Completing the square for H₅⁴⁺ as a piece of the simple cubic lattice

Nuclei 1–5, each of charge 1, are fixed at (0,1,1), (1,0,1), (1,1,0), (1,1,1) and (1,1,2), in units of 2.5. An electron in ℝ³, at distances r₁, …, r₅ from them, has H = −½Δ − 1/r₁ − … − 1/r₅ in atomic units. We bound its ground energy E from below by an inequality that holds point by point.

Bounds are rounded outwards (lower ones down, upper ones up). Gaps, and the percentages of them closed, come from the printed numbers.

For any real vector field F, ‖∇ψ + Fψ‖² ≥ 0 shows that E is at least the infimum of W = V + ½div F − ½|F|², V being H's potential. With unit vectors uᵢ pointing away from the nuclei, div uᵢ = 2/rᵢ. So F = u₁ + u₂ + u₃ + u₄ + u₅ cancels V exactly, but reaches |F| = 5 far away and proves only E ≥ −12.5.

The point group C₂v makes the sites within {1,2} and {3,5} equivalent. The distances are
site | to 1 | to 2 | to 3 | to 4 | to 5
1 | 0 | 3.54 | 3.54 | 2.5 | 3.54
3 | 3.54 | 3.54 | 0 | 2.5 | 5
4 | 2.5 | 2.5 | 2.5 | 0 | 2.5

Keep those cusps but let F = Σ fᵢuᵢ weaken with tᵢ = rᵢ/(rᵢ + 2.5). Then V + ½div F = Σ [(fᵢ − Zᵢ)/rᵢ + ½uᵢ·∇fᵢ], Zᵢ being the charges. Tuning the coefficients, and then searching among round ones nearby, gives
f₁ = 1 − 1.5t₁ − 1.9t₁² + 0.3t₁t₂ + 0.5t₁(t₃+t₅) + 1.1t₁t₄,
f₃ = 1 − 3t₃ − 3.2t₃² + 0.3t₃(t₁+t₂) + 0.7t₃t₄ + 1.1t₃t₅,
f₄ = 1 − 1.5t₄ + 0.4t₄² + 2.1t₄(t₁+t₂) + 1.8t₄(t₃+t₅),
and the others by symmetry. Far away every t is 1, so Σ fᵢ = 2×0 + 2×(−2.8) + 7.7 = 2.1 and W = −2.205. At some nearer points, in floating point, with W from the two rounded columns before it:
point | all tᵢ | all fᵢ | V + ½div F | ½F² | W
centroid | 0.45 0.45 0.51 0.22 0.51 | 0.34 0.34 −0.86 1.51 −0.86 | −1.967 | 0.245 | −2.212
midway 1–4 | 0.33 0.53 0.53 0.33 0.53 | 0.64 0.20 −0.91 1.78 −0.91 | −1.887 | 0.104 | −1.991
midway 3–4 | 0.53 0.53 0.33 0.33 0.60 | 0.20 0.20 0.05 1.84 −1.40 | −1.845 | 0.198 | −2.043
midway 1–2 | 0.41 0.41 0.55 0.41 0.55 | 0.52 0.52 −0.99 1.99 −0.99 | −1.778 | 0.356 | −2.134
midway 1–3 | 0.41 0.55 0.41 0.41 0.61 | 0.52 0.20 −0.27 2.05 −1.40 | −1.734 | 0.443 | −2.177
At a nucleus W stays finite, but can depend on the direction of approach: −2.01 ± 0.19 at 1, −2.18 ± 0.06 at 3 and −2.16 ± 0.01 at 4. The lowest value that a search finds is −2.263, at the distances 3.4, 2.5, 2.7, 0.94, 2.7 from the nuclei. Points prove nothing between them, so interval arithmetic covers space, up to symmetry, with about 100000 boxes, and proves W ≥ −2.27 in all of them and beyond. Hence E ≥ −2.27.

W is concave in the coefficients, so tuning them is a convex problem. The proved floors below come from unrounded coefficients, tuned with a penalty on their size and a margin far away to spare boxes; the last column is the optimum without those, on sample points and uncertified. If ten million boxes give no proof, the penalty is raised, and the table counts only the last try. Gaps are measured from the top of −2.1536 ≤ E ≤ −2.1503, which 14 Sturmian shells give in 1.3 s.
terms in fᵢ | coefficients | E ≥ | gap/(−E) | boxes | time | optimum
tᵢ | 3 | −3.32 | 54% | 2000 | 0.3 s | −3.28
up to tᵢ² | 6 | −2.98 | 39% | 100000 | 0.3 s | −2.96
up to tᵢ⁴ | 12 | −2.4 | 12% | 70000 | 0.5 s | −2.38
up to tᵢ², tᵢtⱼ | 14 | −2.231 | 3.8% | 900000 | 2.9 s | −2.229
up to tᵢ³, tᵢtⱼ | 17 | −2.228 | 3.6% | 900000 | 3.2 s | −2.226
up to tᵢ⁴, tᵢtⱼ, tᵢ²tⱼ, tᵢtⱼ² | 36 | −2.194 | 2.0% | 5000000 | 13 s | −2.169

From the optimum −2.96, two more powers of tᵢ close 72% of the gap, and the products tᵢtⱼ instead close 90%. Leaving out one product and its symmetric partners lowers the optimum −2.229 to −2.303 for t₁t₄ (2.5 apart) and −2.249 for t₃t₄ (2.5 apart), but widens the fourth row's optimal gap by under a fifth for t₁t₂ (3.54 apart), t₁t₃ (3.54 apart) or t₃t₅ (5 apart).